Weighted clusters for the mixed-field Ising model on a modulated diamond lattice, J = (−0.5, 1, 0.5, 0.3), g = 0.5, h = 0.8

Spins 1/2 with Pauli matrices X, Y, Z sit on an infinite diamond lattice with a periodic pattern of couplings. Its 3D cell has six sites (A1, A2, B1, B2, C1, C2), and C2(1,0,−1) is C2 shifted by (1,0,−1) cells. Each cell's twelve bonds form four symmetry classes:
class 1, J₁ = −0.5: A1–A2 (making dimers)
class 2, J₂ = 1: B1–C1, B2–C2(1,0,−1) (making dimers)
class 3, J₃ = 0.5: A1–B1, A1–B1(1,0,0), A1–B1(0,1,0), A2–B2, A2–B2(0,1,0), A2–B2(−1,1,0) (making sheets)
class 4, J₄ = 0.3: C1–C2, C1–C2(1,0,0), C1–C2(0,1,0) (making sheets)
H = Σ J ZᵢZⱼ − h Σ Xᵢ − g Σ Zᵢ counts each bond once, with g = 0.5 and h = 0.8. Bound the ground-state energy per site, e.

Bounds are rounded outwards (lower ones down, upper ones up). Unless stated otherwise, gaps and percentages come from the printed numbers.

Let z₁, z₂, z₃, z₄ be the means of ⟨ZZ⟩ over each class, x(A), x(B), x(C) those of ⟨X⟩ over each letter's sites and m(A), m(B), m(C) those of ⟨Z⟩ over each letter's sites. Then e = −(1/12)z₁ + (1/3)z₂ + 0.5 z₃ + 0.15 z₄ − (4/15)x(A) − (4/15)x(B) − (4/15)x(C) − (1/6)m(A) − (1/6)m(B) − (1/6)m(C). A site's X term anticommutes with its half of its bonds plus its Z term, of norm 1.5 at an A site, 1.75 at a B site and 1.45 at a C site. Their squares add, so e ≥ −(1/3)√(0.8² + 1.5²) − (1/3)√(0.8² + 1.75²) − (1/3)√(0.8² + 1.45²) ≥ −1.7601.

Any state bounds e from above. These repeat a unit along the given cell vectors, perhaps with commuting or disjoint gates on top, so that interval arithmetic can evaluate them on the infinite lattice.
optimized unit | repeated by | e ≤
18 unentangled spins | (1,0,0) (0,1,0) (0,0,3) | −1.2025
18 spins with 36 commuting gates exp(−iθSᶻSᶻ), one a bond, in local axes | (1,0,0) (0,1,0) (0,0,3) | −1.2097
one 12-site and one 6-site cluster | (1,0,0) (0,1,0) (0,0,3) | −1.2081
one 12-site and one 6-site cluster joined by four 4-site and one 2-site gate | (1,0,0) (0,1,0) (0,0,3) | −1.2089

For Anderson's cluster bound, spread one cell's total couplings, −0.5 for z₁, 2 for z₂, 3 for z₃, 0.9 for z₄, −1.6 for x(A), −1.6 for x(B), −1.6 for x(C), −1 for m(A), −1 for m(B) and −1 for m(C), over the matching terms in a cluster, to make an operator W. Averaged over its symmetry copies, ⟨W⟩ = 6e in the ground state, so e ≥ λ/6 for its lowest eigenvalue λ. The weights can be tuned, and other terms added with weights that cancel over equivalent places, since neither changes that average. These are five of 24 clusters tried with tuned weights, each the best trade-off of bound and simplicity in its size range, except II, picked as a weaker contrast:
I, a class-3 bond with four of its six neighbours and one further site: A1, B1, A2, C1, C2, A1(−1,0,0), A1(0,−1,0)
II, a class-4 bond with two of its six neighbours and four further sites: C1, C2, B1, B2(−1,0,1), A1, A2(−1,−1,1), A2, A1(−1,−1,1)
III, a hexagon with three of its twelve neighbours: A1, B1, C1, C2(1,0,0), C1(1,0,0), B1(1,0,0), A2, A1(0,−1,0), A1(1,−1,0)
IV, B1 with its four neighbours and six further sites: B1, C1, A1, A1(−1,0,0), A1(0,−1,0), A2, A2(−1,0,0), A2(0,−1,0), C2, C2(1,0,0), C2(0,1,0)
V, a hexagon with five of its twelve neighbours and one further site: A1, B1, C1, C2(1,0,0), C1(1,0,0), B1(1,0,0), B1(0,1,0), C1(1,−1,0), C2(0,1,0), C2(1,1,0), C1(0,1,0), A2

The table has certified lower bounds on e, with the number of free weights in brackets. The gap is from a row's best bound to the best trial state's energy, relative to that energy's magnitude, 1.2097.
cluster | sites | bonds by class | equal weights | tuned weights | added pair terms | added three-site terms | gap | seconds
I | 7 | 1+1+3+1 | −1.2726 | −1.2376 (7) | −1.2354 (24) | −1.2354 (70) | 2.1% | 1
II | 8 | 2+2+2+1 | −1.2905 | −1.2434 (2) | −1.2431 (3) | none free | 2.8% | 0.2
III | 9 | 1+2+4+2 | −1.2933 | −1.2354 (7) | −1.2334 (29) | not run | 2.0% | 0.6
IV | 11 | 3+1+3+3 | −1.4119 | −1.2330 (4) | −1.2312 (11) | −1.2311 (25) | 1.8% | 4
V | 12 | 1+3+3+7 | −1.3248 | −1.2334 (17) | not run | not run | 2.0% | 8
On IV, tuned weights close 88% of the gap from −1.4119, added pair terms 0.89% and added three-site terms 0.049%. The 7 sites of I beat the 8 of II by 0.0077.

Number the sites of I from 1 to 7. Each row's terms share its weight evenly.
for | terms | equal weight | mean in a ground state of that W | tuned weight
z₁ | 1–3 | −0.5 | 0.829 | −0.5
z₂ | 2–4 | 2 | −0.859 | 2
z₃ | 1–2 | 1 | −0.858 | 1.4
z₃ | 2–6, 2–7 | 2 | −0.844 | 1.6
z₄ | 4–5 | 0.9 | −0.406 | 0.9
x(A) | 1 | −0.4 | 0.284 | −0.8
x(A) | 3 | −0.4 | 0.503 | −0.17
x(A) | 6, 7 | −0.8 | 0.369 | −0.63
x(B) | 2 | −1.6 | 0.418 | −1.6
x(C) | 4 | −0.8 | 0.352 | −1.36
x(C) | 5 | −0.8 | 0.907 | −0.24
m(A) | 1 | −0.25 | 0.906 | −0.47
m(A) | 3 | −0.25 | 0.839 | −0.05
m(A) | 6, 7 | −0.5 | 0.873 | −0.48
m(B) | 2 | −1 | −0.830 | −1
m(C) | 4 | −0.5 | 0.857 | −0.53
m(C) | 5 | −0.5 | −0.330 | −0.47
Equal weights let m(C) be −0.330 on site 5 but 0.857 on the equivalent site 4. Tuning gives these two terms the weights −0.47 and −0.53, and both means become 0.083 in a mixture of the tuned W's lowest states. With these rounded weights, interval Cholesky factorization proves W ≥ −7.4265, so e ≥ −1.2378. The table's −1.2376 comes from a separate certificate, with the weights tuned to seven decimals.

That optimum still tells apart operators that the lattice makes equivalent. Added terms equalize the sets (a) and (b) in turn, each the best of up to four tried, using two of the 17 further free weights.
set | added terms | mean just before its turn | weight
(a) | X₄Z₅ | 0.117 | −0.15
(a) | Z₄X₅ | 0.242 | 0.15
(b) | Y₁Y₂ | 0.081 | 0.17
(b) | Y₂Y₆, Y₂Y₇ | 0.061 | −0.17
The 17 earlier weights are now −0.5, 2, 1.97, 1.03, 0.9, −1.04, −0.18, −0.38, −1.6, −1.3, −0.3, −0.63, −0.06, −0.31, −1, −0.58, −0.42. With this rounding, W ≥ −7.4144, so e ≥ −1.2358, a gain of 0.002. With unrounded weights, the two steps bring 85% and 15% of the gain. The table's −1.2354 comes from a separate certificate, with all 24 free weights tuned to seven decimals.

The best lower bound is the table's entry for IV with added three-site terms, whose certificate isn't printed. So −1.2311 ≤ e ≤ −1.2097, which is 0.0072 to 0.0286 below the unentangled state's −1.2025.
uncertified mean | optimum of cluster IV | best trial state | difference × coefficient in e
z₁ | 0.8060 | 0.8371 | −0.0026
z₂ | −0.8281 | −0.7657 | 0.0208
z₃ | −0.8279 | −0.8158 | 0.0061
z₄ | −0.7740 | −0.4099 | 0.0546
x(A) | 0.4376 | 0.3997 | 0.0101
x(B) | 0.3697 | 0.4130 | −0.0115
x(C) | 0.4595 | 0.5462 | −0.0231
m(A) | 0.0571 | 0.3426 | −0.0476
m(B) | 0.0128 | −0.2610 | 0.0456
m(C) | 0.0501 | 0.2364 | −0.0311
The last column adds up to 0.0213, which differs from cluster IV's gap of 0.0214 owing to rounding.

Retuning cluster IV, without added terms, at other values of g gives these bounds, beside some of its uncertified means:
g | e ≥ | m(A) | m(B) | m(C)
−0.1 | −1.2223 | −0.02 | 0.004 | −0.01
0.1 | −1.2223 | 0.02 | −0.004 | 0.01
0.3 | −1.2257 | 0.05 | −0.01 | 0.04
0.7 | −1.2460 | 0.20 | −0.08 | 0.14
0.9 | −1.2863 | 0.90 | −0.68 | 0.64
1.3 | −1.4141 | 0.94 | −0.63 | 0.73
Used as a trial state at another g, the original ground state has energy e + (−(1/3)m(A) − (1/3)m(B) − (1/3)m(C))(g − 0.5), which can't be below that row's bound. Since e ≤ −1.2097, g = 0.7 gives (1/3)m(A) + (1/3)m(B) + (1/3)m(C) ≤ (−1.2460 + 1.2097)/(−0.2) ≤ 0.182 and g = −0.1 gives (1/3)m(A) + (1/3)m(B) + (1/3)m(C) ≥ (−1.2223 + 1.2097)/0.6 ≥ −0.021.